A two-dimensional donor with Rashba and Dresselhaus couplings, in a Zeeman field

In effective atomic units, H = ½p² + 1.25σ_xp_y − 0.75σ_yp_x − σ_z − 1/r, with Pauli matrices σ. The Rashba and Dresselhaus constants are 1 and 0.25, with x along [110]. Enclose E, the second level with J_z = L_z + σ_z/2 ≡ 1/2 mod 2, in the 2D continuum.

Bounds, including intermediate ones, are rounded outwards (lower ones down, upper ones up). Gaps and percentages come from the printed numbers.

Without the attraction, H₀ has the lowest band ½p² − √((1.25p_y)² + (0.75p_x)² + 1²). At its minimum the spin makes an angle with the field whose cosine is 0.64, and the energy is E₀ = −1.25²/2 − 1²/3.125 = −1.10125.

Giving 0.18p² to the attraction puts its second level in this sector, n = 3/2, at −(2/9)/0.36. Then the band of H₀ − 0.18p² starts at −1.25²/1.28 − 0.64·1²/3.125 ≥ −1.4256. Together, E ≥ −2.0429.

To prove E ≥ ε, show that H − ε has at most one negative eigenvalue. For a share t of the kinetic energy, write H − ε = [t(p² + λ²)/2 − 1/r] + W. The bracket is diagonal in the Sturmians, which are Coulomb functions with the common exponent λ and ⟨1/r⟩ = 1. Its entries are tλn − 1, with n = radial nodes + |m| + ½, so only the first few are negative. If W ≥ 0, then W ≥ WP(PWP)⁻¹PW for any projector P (Aronszajn), and with P on a few Sturmians that leaves a finite matrix.

Now P takes all Sturmians with n ≤ N. The upper bound is Rayleigh–Ritz's in the same shells, with its own λ, and both are checked in interval arithmetic.
N | functions | λ | t | lower | upper | gap/binding | seconds, given λ
3/2 | 4 | 1.2 | 0.4 | −1.79 | −1.22 | 1.5 | 0.01
5/2 | 9 | 1.5 | 0.25 | −1.576 | −1.430 | 0.38 | 0.009
9/2 | 25 | 1.5 | 0.218 | −1.4952 | −1.4803 | 0.039 | 0.01
13/2 | 49 | 1.5 | 0.214 | −1.48683 | −1.48575 | 0.0028 | 0.02
19/2 | 100 | 1.5 | 0.213 | −1.4862436 | −1.486228 | 4.1e-5 | 0.03
27/2 | 196 | 1.5 | 0.21 | −1.486238602 | −1.486238563 | 1.0e-7 | 0.04
The binding energy obeys 0.384988563 ≤ E₀ − E ≤ 0.384988602, and relative gaps use its lower end. The earlier lower bound falls short of the best upper one by 145% (shared kinetic energy).

Keeping only the lowest angular momenta, at N = 19/2 and the same λ, with t searched afresh:
max abs(m) | its weight in ψ at N = 27/2 (uncertified) | lower | upper
0 | 0.7275 | −2.11 | −1.22
1 | 0.1188 | −1.66 | −1.434
2 | 0.1251 | −1.553 | −1.467
3 | 0.0147 | −1.4947 | −1.4800
4 | 0.0120 | −1.4891 | −1.4846

The best Ritz function's moments (uncertified) are ⟨1/r⟩ ≈ 0.644, ⟨r⟩ ≈ 1.97, ⟨σ_xp_y⟩ ≈ −0.632, ⟨σ_yp_x⟩ ≈ 0.102 and ⟨σ_z⟩ ≈ 0.731.

Other levels, bounded the same way:
sector | level | lower | upper | level − E ≥ | ≤
J_z ≡ −1/2 mod 2 | 1 | −2.57975 | −2.57974 | −1.09352 | −1.09350
J_z ≡ 1/2 mod 2 | 1 | −3.66077 | −3.66074 | −2.17454 | −2.17450

Varying the Zeeman field:
Zeeman field | E₀ | binding at least | at most
0 | −0.78125 | 0.37420 | 0.37421
0.5 | −0.86125 | 0.35328 | 0.35329
1 | −1.10125 | 0.38498 | 0.38499
2 | −2 | 0.34860 | 0.34861
4 | −4 | 0.28244 | 0.28245
So the binding energy isn't monotonic in it.